Choosing operators to bound an observable: 8 electrons in 6 orbitals of N-methylacetamide with its N–H9 bond stretched to 2.10 Å

N-methylacetamide (C₃H₇NO, SMILES CNC(C)=O, with its heavy atoms numbered from the left), with its N–H9 bond stretched from 1.01 to 2.10 Å. Its heavy atoms lie in the xy plane. Bond lengths in Å: C1–H7 1.09. We keep 8 electrons in 6 localized RHF/6-31G orbitals, and freeze the other 32. Filled in the mean field: 1 = σ(C1–H7), 2 = p(O), 3 = pz(N), 4 = σ(N–H9). Empty: 5 = σ*(N–H9), 6 = σ*(C1–H7).

Let a_p and b_p remove an up and a down electron from orbital p, and E_pq = a_p†a_q + b_p†b_q. Then H = Σ h_pq E_pq + ½ Σ (pq|rs) (E_pq E_rs − δ_qr E_ps) is defined by these rounded integrals, with h_pq = h_qp and (pq|rs) = (qp|rs) = (rs|pq). Any others are set to zero. That can drop small repulsion integrals. With that and the rounding, this H is only a model of the active space. Energies are in millihartree.
h11 = −2787, h22 = −2505, h33 = −2924, h44 = −2561, h55 = −2290, h66 = −1875, h12 = 20, h14 = 146, h15 = −3, h16 = −87, h24 = −76, h25 = 18, h26 = −2, h45 = −569, h46 = 11, h56 = −13
(11|11) = 682, (11|22) = 222, (11|33) = 272, (11|44) = 220, (11|55) = 211, (11|66) = 631, (22|22) = 727, (22|33) = 247, (22|44) = 184, (22|55) = 182, (22|66) = 222, (33|33) = 605, (33|44) = 420, (33|55) = 400, (33|66) = 265, (44|44) = 477, (44|55) = 475, (44|66) = 217, (55|55) = 516, (55|66) = 207, (66|66) = 635
(14|14) = 5, (15|15) = 10, (16|16) = 156, (24|24) = 2, (25|25) = 7, (26|26) = 3, (34|34) = 24, (35|35) = 17, (45|45) = 185, (46|46) = 4, (56|56) = 5
(11|12) = 5, (11|14) = −13, (11|15) = 53, (11|16) = −2, (11|24) = 6, (11|25) = −2, (11|26) = 16, (11|45) = 56, (11|46) = −26, (11|56) = 7, (22|12) = 3, (22|14) = −8, (22|15) = 2, (22|16) = −17, (22|24) = 11, (22|25) = −49, (22|26) = −31, (22|45) = 43, (22|46) = −3, (22|56) = 4, (33|14) = −23, (33|15) = −13, (33|16) = 33, (33|24) = 12, (33|25) = 6, (33|45) = 168, (33|46) = 10, (33|56) = 20, (44|14) = −5, (44|15) = −26, (44|16) = 30, (44|25) = 21, (44|26) = 2, (44|45) = 51, (44|46) = 19, (44|56) = 6, (55|12) = −2, (55|15) = −32, (55|16) = 27, (55|24) = −6, (55|25) = 24, (55|45) = 3, (55|46) = 22, (66|12) = 4, (66|14) = −10, (66|15) = 48, (66|16) = −25, (66|24) = 5, (66|25) = −2, (66|26) = 16, (66|45) = 54, (66|46) = −26, (66|56) = 5
(12|16) = 6, (13|34) = −2, (13|35) = −2, (14|16) = −11, (14|24) = −2, (14|45) = −21, (14|46) = 2, (14|56) = −3, (15|16) = −2, (15|25) = −3, (15|26) = 2, (15|45) = 8, (15|46) = −5, (16|25) = 3, (16|26) = 2, (16|45) = 7, (16|46) = 3, (16|56) = 19, (23|34) = 3, (23|35) = 2, (24|45) = 15, (24|56) = 2, (25|26) = 3, (25|45) = −8, (25|46) = 2, (26|45) = 2, (34|35) = 19, (45|46) = −2, (45|56) = 20

E₀ is the lowest energy of this finite-basis H for 8 electrons with total spin 0. ⟨H⟩ is linear in the moments γ_pq = ⟨E_pq⟩ and Γ(pq|rs) = ⟨E_pq E_rs⟩ − δ_qr γ_ps, the spin-free one- and two-electron reduced density matrices (RDMs). As H is real, we can take the state to be real, with γ_pq = γ_qp and Γ(pq|rs) = Γ(rs|pq) = Γ(qp|sr). Minimizing ⟨H⟩ over all values of the moments that meet a chosen set of necessary conditions is a semidefinite program, and gives a lower bound (the variational 2-RDM method, or bootstrap).

Our operators are the excitations E_pq, the triplet excitations M_pq = √6 b_p†a_q, the singlet pairs S_pq = b_q a_p + b_p a_q, the triplet pairs T_pq = √6 a_q a_p, the hole pairs S† and T†, and c_p = √2 a_p and c†. The square roots only clear fractions. Averaging a state over all directions of its spin leaves γ and Γ unchanged, so we always do so, for trial states too. Then γ and Γ determine the averages of our operators' products. Normal ordering gives
⟨E_pq†E_rs⟩ = δ_pr γ_qs + Γ(qp|rs)
⟨M_pq†M_rs⟩ = 3δ_pr γ_qs − Γ(qp|rs) − 2Γ(qs|rp)
⟨S_pq†S_rs⟩ = Γ(pr|qs) + Γ(ps|qr)
⟨T_pq†T_rs⟩ = Γ(pr|qs) − Γ(ps|qr)
For holes, add 2δ_pq w_rs + 2δ_rs w_pq − δ_ps w_rq − δ_rq w_ps to each Γ(pq|rs), where w = δ − γ.

The N-representability conditions that we impose are:
- Sum rules, two for the number of electrons and one for the total spin: Σ γ_pp = 8, Σ_r Γ(pq|rr) = 7γ_pq and Σ_r Γ(pr|rq) = −2γ_pq.
- Box bounds: 0 ≤ γ_pp ≤ 2, 0 ≤ Γ(pp|qq) ≤ 4, and any other γ is within ±1 and Γ within ±2.
- ⟨A†A⟩ ≥ 0 for each single operator A above.
- The square O†O has ⟨O†O⟩ ≥ 0 for every real combination O of the operators in a chosen basis, so that their moment matrix ⟨A†B⟩ is positive semidefinite. It has a block for each type of operator, and the constant 1 counts as type E. Complete blocks give the P (S, T), Q (S†, T†) and G (E, M) conditions.

This H is small enough to diagonalize, so we do that first. To make a trial state, we take the main kets of the exact lowest state, and optimize and round their amplitudes. This trial state, which we don't normalize, gives an upper bound. In its kets, pq creates the singlet pair a_p†b_q† + a_q†b_p†, and pp creates a_p†b_p†.
ψ = 500|11 22 33 44⟩ − 190|11 22 33 55⟩ − 45|22 33 44 66⟩ + 19|14 22 33 55⟩ − 17|11 22 33 45⟩ + 17|22 33 55 66⟩ − 16|11 24 33 55⟩ + 9|11 22 33 56⟩ − 8|11 22 44 55⟩ − 6|11 25 33 44⟩ + 4|15 22 33 44⟩ + 4|15 22 33 46⟩ + 3|11 22 33 46⟩ − 3|15 22 33 66⟩ − 3|22 33 44 55⟩ + 3|22 33 44 56⟩ + 2|11 24 33 56⟩ − 2|11 33 44 55⟩ − 2|12 33 44 55⟩ + 2|14 22 33 66⟩ + 2|22 33 45 66⟩ − 2|22 33 46 55⟩ + |24 33 55 66⟩
Its energy is U ≈ −12950.925, and its correlation energy, counted from its first ket, is 86. The orbitals hold 1.98, 2.00, 2.00, 1.74, 0.26 and 0.02 electrons. By the gap we mean U minus the lower bound, and by a gain or loss a rise or fall of the lower bound. We also solve with complete blocks beforehand, and use that bound and E₀ to judge our progress and decide when to stop.

We want to bound X = 0.5Γ(11|11) in the lowest state with this number and spin. It is the probability that orbital 1 holds two electrons, and is 0.989 in ψ. That lowest state has ⟨H⟩ ≤ U, so we add that to the conditions, and find the least and the greatest X that they allow. We start from 21 operators, and add 18 by a greedy search for the energy's bound. That gives this basis:
Complete blocks: S†
Block M: M11, M14, M16, M21, M22, M25, M26, M45, M46, M54, M56, M65, M66
Block T†: T13†, T23†, T34†, T35†, T36†

We first find the interval that complete blocks allow, so that we can stop if ours gets nearly as narrow. At each step we look for single operators or groups of up to three that would rule out the solution at either end, and shortlist them by cheap estimates that use ψ. We try each candidate by solving for both ends again, and keep the one that narrows the interval most per operator. Those that we show or work through are picked afterwards: the winner, the best for each end and for the energy, and a sample that favours the better ones. We give each with the lowest eigenvalue that its block would have at each end's solution, and with what it would gain for the energy's own lower bound. The ends are rounded outwards, and their rises and falls follow from the rounded ends. Choices are made before rounding, and ties or very near ties are broken arbitrarily. Gains, losses and computed bounds follow from the rounded gaps, so a very small gain or loss shows as zero. Moments, matrix entries, weights and other diagnostics are each rounded from unrounded values, so they can disagree in the last digits, or show as zero when small. Numbers are computed in floating point unless they are called proved. Proved bounds are also rounded outwards, and the proof rounds U up. By the minimizer we mean the optimal moments, taken near their analytic centre if they aren't unique.

Step 1. Now 0.381 ≤ X ≤ 1.000, and the gap is 75.9. We try 19 candidates, and show 9.
The solution with the least X has Γ(12|44) = −2 (0.00 in ψ; coefficient 0 in ⟨H⟩) and Γ(14|42) = 1.99 (0.00 in ψ; coefficient −4 in ⟨H⟩, counting every term with this moment). For A = T14† and B = T24†,
⟨A†A⟩ = 6 − 3γ11 − 3γ44 + Γ(11|44) − Γ(14|41) = 0.29
⟨A†B⟩ = −3γ12 + Γ(12|44) − Γ(14|42) = −3.95, ⟨B†B⟩ = 6 − 3γ22 − 3γ44 + Γ(22|44) − Γ(24|42) = 0
So O = A + B has ⟨O†O⟩ = −7.6, against 0.01 in ψ.
add | eigenvalue at the least X | at the greatest | rise of the least X | fall of the greatest | gain for the energy
M15 | −3.3 | −2.7 | 0.252 | 0.000 | 14.6
M24 | −2.1 | −2.0 | 0.049 | 0.000 | 5.1
M41 | −2.3 | −1.7 | 0.064 | 0.000 | 6.0
M44, M55, M61 | −3.6 | −4.4 | 0.153 | 0.001 | 23.5
M51 | −2.5 | −1.2 | 0.086 | 0.000 | 28.9
M52 | −0.45 | −0.68 | 0.022 | 0.000 | 4.3
T14†, T24† | −3.8 | −4.0 | 0.014 | 0.000 | 3.9
T14†, T24†, T46† | −4.9 | −5.5 | 0.025 | 0.000 | 7.8
T14†, T24†, T56† | −5.3 | −4.0 | 0.098 | 0.000 | 28.8
We keep M15, which moves an electron from σ*(N–H9) to σ(C1–H7) and flips its spin.

Step 2. Now 0.633 ≤ X ≤ 1.000, and the gap is 61.3. We try 20 candidates, and show 6.
The solution with the least X has Γ(16|25) = −2 (0.00 in ψ; coefficient 6 in ⟨H⟩) and Γ(16|45) = −2 (−0.01 in ψ; coefficient 14 in ⟨H⟩). For A = M26, B = M46 and C = M51,
⟨A†A⟩ = 3γ66 − 2Γ(22|66) − Γ(26|62) = 0.02
⟨A†B⟩ = −2Γ(24|66) − Γ(26|64) = 0.01, ⟨B†B⟩ = 3γ66 − 2Γ(44|66) − Γ(46|64) = 0.08
⟨A†C⟩ = −Γ(15|26) − 2Γ(16|25) = 2.15, ⟨B†C⟩ = −Γ(15|46) − 2Γ(16|45) = 2.26, ⟨C†C⟩ = 3γ11 − 2Γ(11|55) − Γ(15|51) = 3.08
So O = A + B − 0.9C has ⟨O†O⟩ = −5.3, against 4.2 in ψ.
add | at the least | at the greatest | rise | fall | energy
M24 | −0.26 | −0.014 | 0.012 | 0.000 | 0.5
M51 | −2.1 | −0.69 | 0.137 | 0.000 | 24.9
M55 | −0.16 | −0.070 | 0.016 | 0.000 | 3.8
M61 | −1.1 | −0.61 | 0.047 | 0.001 | 13.0
M62 | −0.86 | −0.61 | 0.015 | 0.000 | 3.7
T14, T56 | −2.1 | −0.014 | 0.062 | 0.000 | 22.5
We keep M51, which moves an electron from σ(C1–H7) to σ*(N–H9) and flips its spin.

Step 3. Now 0.770 ≤ X ≤ 1.000, and the gap is 36.4. We try 18 candidates, and show 5.
The solution with the least X has Γ(44|66) = 0.424 (0.03 in ψ), γ16 = 0.128 (0.00 in ψ; coefficient −174 in ⟨H⟩), Γ(16|44) = −0.140 (0.00 in ψ; coefficient 60 in ⟨H⟩), γ11 = 1.73, γ66 = 0.274, Γ(11|44) = 2.85, Γ(14|41) = −1.28, Γ(14|46) = 0.20 and Γ(46|64) = −0.15. For O = M46 − 0.5 M41,
⟨O†O⟩ = [3γ66 − 2Γ(44|66) − Γ(46|64)] + 0.25[3γ11 − 2Γ(11|44) − Γ(14|41)] − [3γ16 − Γ(14|46) − 2Γ(16|44)] = 0.124 + 0.193 − 0.464 = −0.147, against 0.20 in ψ.
add | at the least | at the greatest | rise | fall | energy
E15, E64 | −0.54 | −0.021 | 0.012 | 0.001 | 6.6
M41 | −0.26 | −0.0048 | 0.017 | 0.000 | 1.6
M61 | −0.31 | −0.0068 | 0.015 | 0.001 | 9.0
M62 | −0.0073 | −0.0010 | 0.000 | 0.000 | 0.1
S11, S16, S66 | −0.38 | −0.0038 | 0.041 | 0.000 | 8.0
We keep M41, which moves an electron from σ(C1–H7) to σ(N–H9) and flips its spin.

Step 4. Now 0.787 ≤ X ≤ 1.000, and the gap is 34.8. We try 17 candidates, and show 7.
The solution with the greatest X has Γ(16|45) = −0.24 (−0.01 in ψ; coefficient 14 in ⟨H⟩), γ44 = 1.74, γ66 = 0.008, Γ(16|61) = −0.006 and Γ(45|54) = 0.00. For O = E16 + 0.1 E54,
⟨O†O⟩ = [γ66 + Γ(16|61)] + 0.01[γ44 + Γ(45|54)] + 0.2Γ(16|45) = 0.002 + 0.017 − 0.048 = −0.029, against 0.031 in ψ.
add | at the least | at the greatest | rise | fall | energy
E16, E45, E54 | −0.50 | −0.12 | 0.045 | 0.001 | 10.5
E16, E54 | −0.15 | −0.030 | 0.004 | 0.001 | 1.8
E46, E51 | −0.58 | −0.023 | 0.022 | 0.001 | 7.0
M42 | −0.016 | −0.0043 | 0.001 | 0.001 | 0.1
M55 | −0.11 | −0.11 | 0.013 | 0.001 | 4.1
M61 | −0.23 | −0.0075 | 0.011 | 0.001 | 8.7
T14†, T56† | −0.60 | −0.037 | 0.012 | 0.001 | 5.4
We keep E16, E45 and E54.

Step 5. Now 0.832 ≤ X ≤ 0.999, and the gap is 24.32. We try 27 candidates, and show 9.
The solution with the least X has Γ(22|55) = 0.75 (0.52 in ψ) and Γ(55|66) = 0.29 (0.01 in ψ). For A = M25, B = M56 and C = M61,
⟨A†A⟩ = 3γ55 − 2Γ(22|55) − Γ(25|52) = 0.026
⟨A†B⟩ = −3Γ(25|65) = −0.014, ⟨B†B⟩ = 3γ66 − 2Γ(55|66) − Γ(56|65) = 0.062
⟨A†C⟩ = −2Γ(15|26) − Γ(16|25) = 0.33, ⟨B†C⟩ = −3Γ(16|56) = 0.47, ⟨C†C⟩ = 3γ11 − 2Γ(11|66) − Γ(16|61) = 5.34
So O = A + 0.8B − 0.1C has ⟨O†O⟩ = −0.045, against 0.088 in ψ.
add | at the least | at the greatest | rise | fall | energy
E12 | −0.022 | −0.00068 | 0.002 | 0.000 | 0.00
E14 | −0.036 | −0.000010 | 0.004 | 0.000 | 0.25
E61 | −0.10 | −0.0043 | 0.013 | 0.000 | 1.66
M12 | −0.089 | −0.00066 | 0.008 | 0.000 | 0.27
M44 | −0.25 | −0.10 | 0.017 | 0.001 | 4.41
M52 | −0.027 | −0.0037 | 0.002 | 0.000 | 0.31
M61 | −0.30 | −0.010 | 0.010 | 0.001 | 2.55
S11, S66 | −0.053 | −0.0066 | 0.003 | 0.001 | 5.69
T45†, T46† | −0.089 | −0.017 | 0.011 | 0.001 | 2.93
We keep M44, which flips the spin in σ(N–H9).

Step 6. Now 0.8496 ≤ X ≤ 0.9974, and the gap is 19.91. We try 27 candidates, and show 9.
The solution with the least X has Γ(16|56) = −0.14 (−0.01 in ψ; coefficient 38 in ⟨H⟩) and Γ(15|46) = 0.55 (0.03 in ψ; coefficient −10 in ⟨H⟩). For A = M16, B = M65, C = M54 and D = M61,
⟨A†A⟩ = 3γ66 − 2Γ(11|66) − Γ(16|61) = 0.54
⟨A†B⟩ = −3Γ(16|56) = 0.43, ⟨B†B⟩ = 3γ55 − 2Γ(55|66) − Γ(56|65) = 0.59
⟨A†C⟩ = −2Γ(15|46) − Γ(16|45) = −0.83, ⟨B†C⟩ = −3Γ(45|65) = 0.06, ⟨C†C⟩ = 3γ44 − 2Γ(44|55) − Γ(45|54) = 4.87
⟨A†D⟩ = −3Γ(16|16) = 1.08, ⟨B†D⟩ = 3γ15 − 2Γ(15|66) − Γ(16|65) = −0.18, ⟨C†D⟩ = −2Γ(14|56) − Γ(16|54) = −0.16, ⟨D†D⟩ = 3γ11 − 2Γ(11|66) − Γ(16|61) = 5.39
So O = A − 0.7B + 0.2C − 0.2D has ⟨O†O⟩ = −0.18, against 0.64 in ψ.
add | at the least | at the greatest | rise | fall | energy
E14 | −0.015 | −0.00017 | 0.0026 | 0.0000 | 0.18
E21 | −0.015 | −0.000066 | 0.0003 | 0.0000 | 0.01
E26 | −0.0038 | −0.010 | 0.0000 | 0.0000 | 0.01
E51 | −0.015 | −0.000031 | 0.0028 | 0.0000 | 0.24
E66 | −0.030 | −0.0047 | 0.0039 | 0.0001 | 0.95
M24 | −0.045 | −0.017 | 0.0018 | 0.0001 | 0.28
M42 | −0.0089 | −0.014 | 0.0007 | 0.0001 | 0.32
M61 | −0.31 | −0.0091 | 0.0158 | 0.0003 | 3.00
S16, S66 | −0.12 | −0.0064 | 0.0126 | 0.0000 | 2.20
We keep M61, which moves an electron from σ(C1–H7) to σ*(C1–H7) and flips its spin.

Step 7. Now 0.8654 ≤ X ≤ 0.9971, and the gap is 16.91. We try 29 candidates, and show 9.
The solution with the least X has Γ(16|45) = −0.20 (−0.01 in ψ; coefficient 14 in ⟨H⟩) and Γ(16|54) = −0.07 (0.01 in ψ; coefficient 14 in ⟨H⟩). For A = E16, B = E45, C = E54 and D = E61,
⟨A†A⟩ = γ66 + Γ(16|61) = 0.18
⟨A†B⟩ = Γ(16|54) = −0.067, ⟨B†B⟩ = γ55 + Γ(45|54) = 0.37
⟨A†C⟩ = Γ(16|45) = −0.20, ⟨B†C⟩ = Γ(45|45) = −0.63, ⟨C†C⟩ = γ44 + Γ(45|54) = 1.63
⟨A†D⟩ = Γ(16|16) = −0.36, ⟨B†D⟩ = Γ(16|45) = −0.20, ⟨C†D⟩ = Γ(16|54) = −0.07, ⟨D†D⟩ = γ11 + Γ(16|61) = 1.83
So O = A + 0.9B + 0.5C + 0.3D has ⟨O†O⟩ = −0.18, against 0.13 in ψ.
add | at the least | at the greatest | rise | fall | energy
E42 | −0.00031 | −0.0017 | 0.0001 | 0.0000 | 0.01
E55 | −0.0090 | −0.00034 | 0.0013 | 0.0000 | 0.13
E61 | −0.081 | −0.0061 | 0.0106 | 0.0001 | 1.29
E66 | −0.023 | −0.0018 | 0.0023 | 0.0000 | 0.49
M12 | −0.017 | −0.00057 | 0.0020 | 0.0000 | 0.11
M42 | −0.010 | −0.0087 | 0.0011 | 0.0001 | 0.31
S11, S66 | −0.079 | −0.0053 | 0.0073 | 0.0002 | 4.30
T12†, T45†, T46† | −0.085 | −0.014 | 0.0053 | 0.0001 | 0.75
T14†, T16† | −0.12 | −0.00043 | 0.0069 | 0.0000 | 0.54
We keep E61, which moves an electron from σ(C1–H7) to σ*(C1–H7).

Step 8. Now 0.8760 ≤ X ≤ 0.9970, and the gap is 15.62. We try 28 candidates, and show 11.
The solution with the least X has Γ(16|66) = 0.075 (0.00 in ψ; coefficient −50 in ⟨H⟩), Γ(11|66) = 0.01, Γ(16|61) = 0.01 and Γ(66|66) = 0.03. For O = S16 − 0.9 S66,
⟨O†O⟩ = [Γ(11|66) + Γ(16|61)] + 1.62Γ(66|66) − 3.6Γ(16|66) = 0.02 + 0.05 − 0.27 = −0.20, against 0.027 in ψ.
add | at the least | at the greatest | rise | fall | energy
E14 | −0.029 | −0.000075 | 0.0036 | 0.0000 | 0.11
E26 | −0.0054 | −0.0020 | 0.0001 | 0.0000 | 0.00
E46 | −0.022 | −0.0027 | 0.0014 | 0.0001 | 0.29
E52 | −0.00045 | −0.00049 | 0.0001 | 0.0000 | 0.00
E55 | −0.0079 | −0.000046 | 0.0010 | 0.0000 | 0.06
E64 | −0.0035 | 0 | 0.0005 | 0.0000 | 0.01
M42 | −0.010 | −0.0083 | 0.0012 | 0.0002 | 0.34
S11, S14, S66 | −0.11 | −0.0061 | 0.0135 | 0.0003 | 5.04
S11, S66 | −0.072 | −0.0060 | 0.0064 | 0.0003 | 4.04
S16, S66 | −0.11 | 0.0003 | 0.0096 | 0.0000 | 0.84
T14†, T16† | −0.12 | −0.00075 | 0.0069 | 0.0000 | 0.57
We keep S16 and S66.

Step 9. Now 0.8856 ≤ X ≤ 0.9970, and the gap is 14.78. We try 28 candidates, and show 8.
The solution with the least X has Γ(16|16) = −0.35 (−0.18 in ψ; coefficient 156 in ⟨H⟩), Γ(11|11) = 1.77 and Γ(66|66) = 0.030. For O = S66 + 0.2 S11,
⟨O†O⟩ = 2Γ(66|66) + 0.08Γ(11|11) + 0.8Γ(16|16) = 0.060 + 0.142 − 0.280 = −0.078, against 0.048 in ψ.
add | at the least | at the greatest | rise | fall | energy
E42 | −0.000025 | −0.0022 | 0.0001 | 0.0001 | 0.05
E51 | −0.0077 | −0.000003 | 0.0010 | 0.0000 | 0.07
S11 | −0.092 | −0.0064 | 0.0153 | 0.0004 | 4.90
S11, S14, S15 | −0.19 | −0.0069 | 0.0322 | 0.0005 | 6.85
S11, S15 | −0.15 | −0.0068 | 0.0257 | 0.0005 | 6.30
S15 | −0.022 | −0.00029 | 0.0013 | 0.0000 | 0.11
S45 | −0.020 | −0.0022 | 0.0021 | 0.0000 | 0.13
T45†, T46† | −0.022 | −0.0036 | 0.0047 | 0.0001 | 0.66
We keep S11, which takes a singlet pair from σ(C1–H7).

Step 10. Now 0.9009 ≤ X ≤ 0.9966, and the gap is 9.88. We try 29 candidates, and show 6.
The solution with the least X has Γ(16|16) = −0.303 (−0.18 in ψ; coefficient 156 in ⟨H⟩), Γ(46|66) = 0.037 (0.00 in ψ; coefficient −52 in ⟨H⟩), Γ(11|11) = 1.80, Γ(14|16) = −0.014, Γ(44|66) = 0.18, Γ(46|64) = −0.09 and Γ(66|66) = 0.052. For O = S66 − 0.6 S46 + 0.2 S11,
⟨O†O⟩ = 2Γ(66|66) + 0.36[Γ(44|66) + Γ(46|64)] + 0.08Γ(11|11) − 2.4Γ(46|66) + 0.8Γ(16|16) − 0.48Γ(14|16) = 0.104 + 0.032 + 0.144 − 0.089 − 0.242 + 0.007 = −0.044, against 0.053 in ψ.
add | at the least | at the greatest | rise | fall | energy
E64 | −0.0072 | −0.000024 | 0.0010 | 0.0000 | 0.07
M42 | −0.0059 | −0.015 | 0.0007 | 0.0003 | 0.15
S14 | −0.078 | −0.00029 | 0.0087 | 0.0001 | 0.89
S14, S15 | −0.15 | −0.00053 | 0.0169 | 0.0001 | 1.95
S24, S44, S55 | −0.12 | −0.024 | 0.0072 | 0.0001 | 0.53
S46 | −0.047 | −0.0044 | 0.0115 | 0.0003 | 1.50
We keep S46, which takes a singlet pair from σ(N–H9) and σ*(C1–H7).

Step 11. Now 0.9124 ≤ X ≤ 0.9963, and the gap is 8.38. We try 30 candidates, and show 7.
The solution with the greatest X has Γ(66|66) = 0.006 (0.016 in ψ). For A = S66, B = S11 and C = S12,
⟨A†A⟩ = 2Γ(66|66) = 0.01205
⟨A†B⟩ = 2Γ(16|16) = −0.2188, ⟨B†B⟩ = 2Γ(11|11) = 3.99
⟨A†C⟩ = 2Γ(16|26) = −0.039, ⟨B†C⟩ = 2Γ(11|12) = 0.00, ⟨C†C⟩ = Γ(11|22) + Γ(12|21) = 1.99
So O = A + 0.05B + 0.02C has ⟨O†O⟩ = −0.00062, against 0.0075 in ψ.
add | at the least | at the greatest | rise | fall | energy
M42 | −0.0048 | −0.013 | 0.0006 | 0.0002 | 0.16
M64 | −0.067 | −0.0026 | 0.0065 | 0.0000 | 0.42
S12 | −0.00058 | −0.0010 | 0.0002 | 0.0000 | 0.06
S14, S15 | −0.14 | −0.00085 | 0.0154 | 0.0001 | 1.57
S15 | −0.076 | −0.00060 | 0.0113 | 0.0000 | 1.38
S24, S44, S55 | −0.10 | −0.018 | 0.0096 | 0.0001 | 0.83
S45 | −0.014 | −0.011 | 0.0005 | 0.0000 | 0.11
We keep S15, which takes a singlet pair from σ(C1–H7) and σ*(N–H9).

Step 12. Now 0.9237 ≤ X ≤ 0.9963, and the gap is 7.00. We try 28 candidates, and show 9.
The solution with the least X has γ66 = 0.10 (0.02 in ψ) and γ46 = −0.04 (0.01 in ψ; coefficient 22 in ⟨H⟩). For A = T16†, B = T14† and C = T46†,
⟨A†A⟩ = 6 − 3γ11 − 3γ66 + Γ(11|66) − Γ(16|61) = 0
⟨A†B⟩ = −3γ46 + Γ(11|46) − Γ(14|61) = 0.19, ⟨B†B⟩ = 6 − 3γ11 − 3γ44 + Γ(11|44) − Γ(14|41) = 0.09
⟨A†C⟩ = −3γ14 + Γ(14|66) − Γ(16|64) = 0.21, ⟨B†C⟩ = 3γ16 + Γ(14|46) − Γ(16|44) = 0.03, ⟨C†C⟩ = 6 − 3γ44 − 3γ66 + Γ(44|66) − Γ(46|64) = 0.80
So O = A − 0.7B − 0.2C has ⟨O†O⟩ = −0.27, against 0.012 in ψ.
add | at the least | at the greatest | rise | fall | energy
E14 | −0.040 | −0.00024 | 0.0064 | 0.0000 | 0.31
E22, E44 | −0.0046 | −0.0014 | 0.0005 | 0.0001 | 0.11
E46 | −0.028 | −0.0014 | 0.0025 | 0.0000 | 0.25
M24 | −0.063 | −0.021 | 0.0044 | 0.0003 | 0.44
M42 | −0.0046 | −0.014 | 0.0004 | 0.0003 | 0.13
S12 | −0.00058 | −0.0010 | 0.0002 | 0.0001 | 0.07
S14, S44, S55 | −0.13 | −0.012 | 0.0135 | 0.0001 | 0.62
S44, S45, S55 | −0.091 | −0.021 | 0.0104 | 0.0001 | 0.80
T14†, T16†, T46† | −0.17 | −0.0022 | 0.0130 | 0.0002 | 1.01
We keep E14, which moves an electron from σ(N–H9) to σ(C1–H7).

Step 13. Now 0.9301 ≤ X ≤ 0.9963, and the gap is 6.69. We try 29 candidates, and show 9.
The solution with the least X has Γ(16|46) = −0.145 (−0.01 in ψ; coefficient 6 in ⟨H⟩), Γ(16|16) = −0.269 (−0.18 in ψ; coefficient 156 in ⟨H⟩), Γ(11|11) = 1.86, Γ(11|14) = −0.05, Γ(11|44) = 3.31, Γ(14|41) = −1.62 and Γ(66|66) = 0.043. For O = S66 + 0.2 S14 + 0.15 S11,
⟨O†O⟩ = 2Γ(66|66) + 0.04[Γ(11|44) + Γ(14|41)] + 0.045Γ(11|11) + 0.8Γ(16|46) + 0.6Γ(16|16) + 0.12Γ(11|14) = 0.086 + 0.068 + 0.084 − 0.116 − 0.161 − 0.006 = −0.045, against 0.077 in ψ.
add | at the least | at the greatest | rise | fall | energy
E26 | −0.017 | −0.040 | 0.0002 | 0.0001 | 0.01
E64 | −0.0055 | −0.000029 | 0.0010 | 0.0000 | 0.00
M12 | −0.019 | −0.0019 | 0.0015 | 0.0001 | 0.10
M24 | −0.062 | −0.021 | 0.0041 | 0.0003 | 0.47
M42 | −0.0039 | −0.014 | 0.0004 | 0.0003 | 0.21
S12 | −0.00047 | −0.0010 | 0.0001 | 0.0001 | 0.08
S14 | −0.051 | −0.00034 | 0.0056 | 0.0001 | 0.21
S45 | −0.015 | −0.011 | 0.0024 | 0.0001 | 0.22
T12†, T16† | −0.088 | −0.0013 | 0.0026 | 0.0001 | 0.00
We keep S14, which takes a singlet pair from σ(C1–H7) and σ(N–H9).

Step 14. Now 0.9357 ≤ X ≤ 0.9962, and the gap is 6.48. We try 27 candidates, and show 11.
The solution with the least X has γ46 = −0.04 (0.01 in ψ; coefficient 22 in ⟨H⟩) and Γ(22|66) = 0.15 (0.03 in ψ). For A = M24 and B = M26,
⟨A†A⟩ = 3γ44 − 2Γ(22|44) − Γ(24|42) = 0.010
⟨A†B⟩ = 3γ46 − 2Γ(22|46) − Γ(24|62) = −0.039, ⟨B†B⟩ = 3γ66 − 2Γ(22|66) − Γ(26|62) = 0.023
So O = A + 0.8B has ⟨O†O⟩ = −0.038, against 0.0014 in ψ.
add | at the least | at the greatest | rise | fall | energy
E42 | −0.0012 | −0.0079 | 0.0001 | 0.0001 | 0.10
E55 | −0.0059 | −0.000028 | 0.0006 | 0.0000 | 0.00
E65 | −0.011 | −0.000030 | 0.0011 | 0.0000 | 0.01
M12 | −0.011 | −0.0020 | 0.0010 | 0.0000 | 0.12
M24 | −0.048 | −0.022 | 0.0024 | 0.0003 | 0.46
M42 | −0.0048 | −0.015 | 0.0006 | 0.0003 | 0.28
M62 | −0.0022 | −0.0025 | 0.0003 | 0.0000 | 0.08
M64 | −0.0073 | −0.0022 | 0.0009 | 0.0000 | 0.06
S26 | −0.0031 | −0.00069 | 0.0005 | 0.0000 | 0.07
S44, S45, S55 | −0.10 | −0.020 | 0.0109 | 0.0000 | 0.89
S44, S55 | −0.082 | −0.012 | 0.0069 | 0.0000 | 0.34
We keep S44, S45 and S55.

We have added 19 operators. We stop here to keep the program small. A greedy search for the energy's bound, in which we allow larger groups, would have added E11, E16, E44, E45, E46, E54, E55, E61, E66, M15, M41, M44, M51, M61, S11, S15, S16, S46 and S66 instead.
basis | least X | greatest X | energy's gap
chosen for X | 0.946 | 0.997 | 5.59
chosen for the energy | 0.960 | 0.996 | 4.42
complete | 0.983 | 0.993 | 0.560

For a proof, we bound H + fX from below with our basis, where 1/|f| is about the multiplier of the energy condition at each end. The certificates, rounded to rational numbers and verified in exact arithmetic, prove that in every state with this number and spin:
⟨H⟩ + 230X ≥ −12733.21, so ⟨H⟩ ≤ −12950.92 gives X ≥ 0.946.
⟨H⟩ − 1400X ≥ −14345.48, so ⟨H⟩ ≤ −12950.92 gives X ≤ 0.997.
So we have proved 0.946 ≤ X ≤ 0.997 in the lowest state of this H with this number and spin. The exact state from our earlier diagonalization has X ≈ 0.989.